Cutting an acyclic C₁₄H₁₆ hydrocarbon into fragments: lower bounds in the Hubbard model

The molecule is C₁₄H₁₆, with the SMILES C=CC(=C)C(=C)C(=C)C=C(C=C)C=C. Its 14 carbons, numbered in that order, have one π orbital each, and the 13 bonds are 1–2–3–4, 5–6, 7–8, 9–10–11–12, 13–14, 3–5, 5–7, 7–9 and 10–13. The Hamiltonian is H = −t Σ hᵢⱼ + U Σ nᵢ↑nᵢ↓, where hᵢⱼ = Σσ (c†ᵢσ cⱼσ + h.c.) hops along a bond. Here t = 1 and U = 2, so energies are in units of t.

We bound E₀, the lowest energy of this finite lattice model with 14 π electrons, using interacting pieces of at most six atoms.

Bounds are rounded outwards (lower ones down, upper ones up, after a tiny safety margin that can shift even round values), unless marked “about”. Gaps and percentages come from the printed numbers.

From above, the best determinant found, which breaks spin symmetry with |n↑ − n↓| up to 0.64, gives −9.911 and a matrix-product state of bond dimension 200 gives E₀ ≤ −11.028, with a hopping energy of −15.5. For a lower bound, put xᵢ = nᵢ − 1 and qᵢ = xᵢ²/2. Since Σxᵢ = 0, the on-site terms equal 2Σqᵢ. If H is cut into pieces, E₀ is at least the sum of their lowest eigenvalues, each taken over all electron numbers N and spins S (Anderson's bound).

Start with the stars (an atom and its neighbours). A piece that lies inside a larger one is dropped. Each term is shared equally among those of the eight pieces that contain it. Like pieces share a row.

piece | how many | N, S | energy ≥
−h₁₂ − (1/2)h₂₃ + 2q₁ + q₂ + (2/3)q₃ | 1 | 3, 1/2 | −1.5767
−(1/2)(h₂₃ + h₃₅) − h₃₄ + q₂ + (2/3)(q₃ + q₅) + 2q₄ | 1 | 4, 1 | −1.8192
−(1/2)(h₃₅ + h₅₇) − h₅₆ + (2/3)(q₃ + q₅ + q₇) + 2q₆ | 2 | 4, 1 | −1.8385
−(1/2)(h₇₉ + h₉,₁₀) + (2/3)(q₇ + q₉) + (1/2)q₁₀ | 1 | 3, 1/2 | −1.0743
−(1/2)(h₉,₁₀ + h₁₀,₁₁ + h₁₀,₁₃) + (2/3)q₉ + (1/2)q₁₀ + q₁₁ + q₁₃ | 1 | 4, 1 | −1.3028
−(1/2)h₁₀,₁₁ − h₁₁,₁₂ + (1/2)q₁₀ + q₁₁ + 2q₁₂ | 2 | 3, 1/2 | −1.5875

So E₀ ≥ −1.5767 − 1.8192 − 2×1.8385 − 1.0743 − 1.3028 − 2×1.5875 = −12.6250. The pieces' ground states disagree: ⟨h₇₉⟩ is 0.82 in {5, 7, 8, 9} but 1.33 in {7, 9, 10} (the symmetry-averaged trial state has 0.88), and ⟨q₁₀⟩ is 0.068 in {10, 11, 12} but 0.210 in {9, 10, 11, 13} (the trial state has 0.185). Moving a little of a term to the piece where it contributes the higher energy raises the sum.

The next table tunes the shares, then adds a free-electron piece that spans the whole graph (its minimum is −Σ|one-electron levels|), and then lets overlapping pieces trade terms Sᵢ·Sⱼ, xᵢxⱼ and longer hops that cancel in the sum.

pieces | how many | atoms in each | equal | tuned | free piece | trades | gap/hopping energy | seconds
bonds | 13 | 2 | −20.003 | −19.926 | −14.200 | −14.200 | 20% | 1.9
stars | 8 | 3–4 | −12.625 | −11.579 | −11.579 | −11.566 | 3.5% | 2.5
connected triples | 16 | 3 | −14.273 | −12.994 | −12.424 | −12.396 | 8.8% | 3.5
connected sets of four | 22 | 4 | −14.344 | −11.579 | −11.579 | −11.485 | 2.9% | 12
bonds with all their neighbours | 7 | 5–6 | −12.702 | −11.393 | −11.393 | −11.258 | 1.5% | 14

For the bonds with all their neighbours, the three steps remove 78%, 0% and 8% of the equal shares' gap. Without the free piece, the tuned bonds do worse than simply dropping U, which gives about −16.73.

Here is a whole certificate on the bonds with all their neighbours, with the shares from the column “tuned” rounded. Copies are images under the symmetry (11↔13, 12↔14). A piece's slack is its mean in the symmetry-averaged trial state less its bound.

piece | copies | N, S | energy ≥ | slack
−h₁₂ − 0.91h₂₃ − 0.81h₃₄ − 0.4h₃₅ + 2q₁ + 1.98q₂ + 1.58q₃ + 1.72q₄ − 0.08q₅ | 1 | 4, 0 or 6, 0 | −2.776 | 0.020
−0.09h₂₃ − 0.19h₃₄ − 0.38h₃₅ − 0.54h₅₆ − 0.27h₅₇ + 0.02q₂ + 0.47q₃ + 0.28q₄ + 1.19q₅ + 1.08q₆ − 0.06q₇ | 1 | 6, 0 | −1.200 | 0.026
−0.22h₃₅ − 0.46h₅₆ − 0.33h₅₇ − 0.15h₇₈ − 0.11h₇₉ − 0.05q₃ + 0.99q₅ + 0.92q₆ + 0.4q₇ + 0.2q₈ + 0.01q₉ | 1 | 6, 0 | −1.045 | 0.028
−0.4h₅₇ − 0.85h₇₈ − 0.89h₇₉ − 0.32h₉,₁₀ − 0.1q₅ + 1.66q₇ + 1.8q₈ + 1.52q₉ − 0.01q₁₀ | 1 | 4, 0 or 6, 0 | −2.102 | 0.146
0.01(q₉ + q₁₀) | 1 | 2, 0 or 2, 1 | −0.001 | 0.005
−0.34h₉,₁₀ − 0.79h₁₀,₁₁ − 0.21h₁₀,₁₃ − h₁₁,₁₂ + 0.23q₉ + q₁₀ + 2.03q₁₁ + 2q₁₂ − 0.03q₁₃ | 2 | 4, 0 or 6, 0 | −2.141 | 0.077

So E₀ ≥ −2.776 − 1.200 − 1.045 − 2.102 − 0.001 − 2×2.141 = −11.406. The slacks of all copies add up to 0.379, which is this certificate's gap up to rounding, and 41% of that lies in the piece on {9, 10, 11, 12, 13} and its image. The best entry in the table of all the cuts gives −11.258 ≤ E₀ ≤ −11.028.